Four electrons on a sphere

Four electrons move on a continuous sphere of radius R = 3 bohr. In units of R and ħ²/mR², and with angular momenta l, H = Σ½lᵢ² + ΣV over six pairs, with V = 3/r along the chord r. E is the lowest level of symmetry ⁵Pᵉ.

Bounds are rounded outwards (lower ones down, upper ones up). Gaps come from the printed numbers.

Shells l = 0, 1, 2, 3, … have energies 0, 1, 3, 6, … This symmetry first occurs in the configuration sp²d, and has 1, 1, 1, 2, 4, 1, 3, … multiplets at kinetic energies 5, 8, 9, 10, 13, 14, 15, … So r ≤ 2 gives E ≥ 5 + 6 × 1.5 = 14.

In Legendre polynomials 1/r = ΣPₖ and r = 4/3 − (4/5)P₁ − (4/21)P₂ − (4/45)P₃ − … By exchange symmetry and angular momentum J, that state and the first of some other symmetries have these numbers of pairs.
pair | J | ⟨1/r⟩ = ⟨P₀⟩ + ⟨P₁⟩ + … | ⟨r⟩ | ⁵Pᵉ | ⁵Dᵉ | ³Sᵉ | ⁵Fᵉ
sp, antisymmetric | 1 | 1 − 1/3 = 2/3 | 8/5 | 2 | 2 | 3/2 | 2
sp, symmetric | 1 | 1 + 1/3 = 4/3 | 16/15 | 0 | 0 | 1/2 | 0
sd, antisymmetric | 2 | 1 + 0 − 1/5 = 4/5 | 48/35 | 1 | 1 | 1 | 1
p², antisymmetric | 1 | 1 + 0 − 1/5 = 4/5 | 48/35 | 1 | 1 | 0 | 1
p², symmetric | 2 | 1 + 0 + 1/25 = 26/25 | 232/175 | 0 | 0 | 1 | 0
pd, antisymmetric | 1 | 1 − 1/15 + 1/5 − 9/35 = 92/105 | 48/35 | 1/2 | 9/10 | 3/2 | 0
pd, antisymmetric | 2 | 1 + 1/5 − 1/5 − 3/35 = 32/35 | 128/105 | 3/2 | 1/6 | 0 | 2/3
pd, antisymmetric | 3 | 1 − 2/5 + 2/35 − 3/245 = 158/245 | 1208/735 | 0 | 14/15 | 0 | 4/3
pd, symmetric | 1 | 1 + 1/15 + 1/5 + 9/35 = 32/21 | 128/105 | 0 | 0 | 1/2 | 0
For ⁵Pᵉ, first order is 5 + 3 × (1.3333 + 0.8000 + 0.8000 + 0.4381 + 1.3714), so E ≤ 19.229. Bazley's V ≥ Π(ΠV⁻¹Π)⁻¹Π, with Π projecting on this configuration, puts 1/⟨r⟩ for ⟨1/r⟩, giving 5 + 3 × (1.2500 + 0.7292 + 0.7292 + 0.3646 + 1.2305) ≈ 17.911, but the untouched levels start at 8, so only that much is proved.

Projecting V + c on all products under a kinetic cut leaves the others above cut − 6c. For example 1/(V + 2.8) ≈ 0.190 − 0.0628P₁ − 0.0326P₂ − 0.0198P₃ − … Against Rayleigh–Ritz there, relative to the Coulomb shift 13.7:
cut | multiplets | c | lower | upper | gap | time
10 | 3 | 0 | 10.000 | 18.978 | 66% | 30 ms
15 | 10 | 0 | 15.000 | 18.743 | 27% | 70 ms
20 | 21 | 0.2 | 18.606 | 18.679 | 0.53% | 0.16 s
27 | 49 | 1.3 | 18.638 | 18.665 | 0.20% | 0.44 s
36 | 106 | 2.8 | 18.645 | 18.663 | 0.13% | 2.5 s
At the last cut c = 0 would give 18.638. Altogether 18.645 ≤ E ≤ 18.663. In the trial state's main configurations, the projected (and trial) state has weight 0.921 (0.919) in sp²d, 0.030 (0.031) in spdf, 0.026 (0.027) in sd³, 0.013 (0.013) in p²d² and 0.004 (0.004) in pd²f, and its pairs average P₁ ≈ −0.141 (−0.142), P₂ ≈ −0.117 (−0.118) and P₃ ≈ −0.021 (−0.021).

The same method encloses those other symmetries' lowest levels.
symmetry | first in | first order | lowest level | against E
⁵Dᵉ | sp²d | 5 + 3 × (1.3333 + 0.8000 + 0.8000 + 0.7886 + 0.1524 + 0.6019) ≈ 18.429 | [18.076, 18.098] | 0.547 to 0.587 below
³Sᵉ | sp²d | 5 + 3 × (1.0000 + 0.6667 + 0.8000 + 1.0400 + 1.3143 + 0.7619) ≈ 21.749 | [19.68, 19.95] | 1.017 to 1.305 above
⁵Fᵉ | sp²d | 5 + 3 × (1.3333 + 0.8000 + 0.8000 + 0.6095 + 0.8599) ≈ 18.208 | [17.851, 17.867] | 0.778 to 0.812 below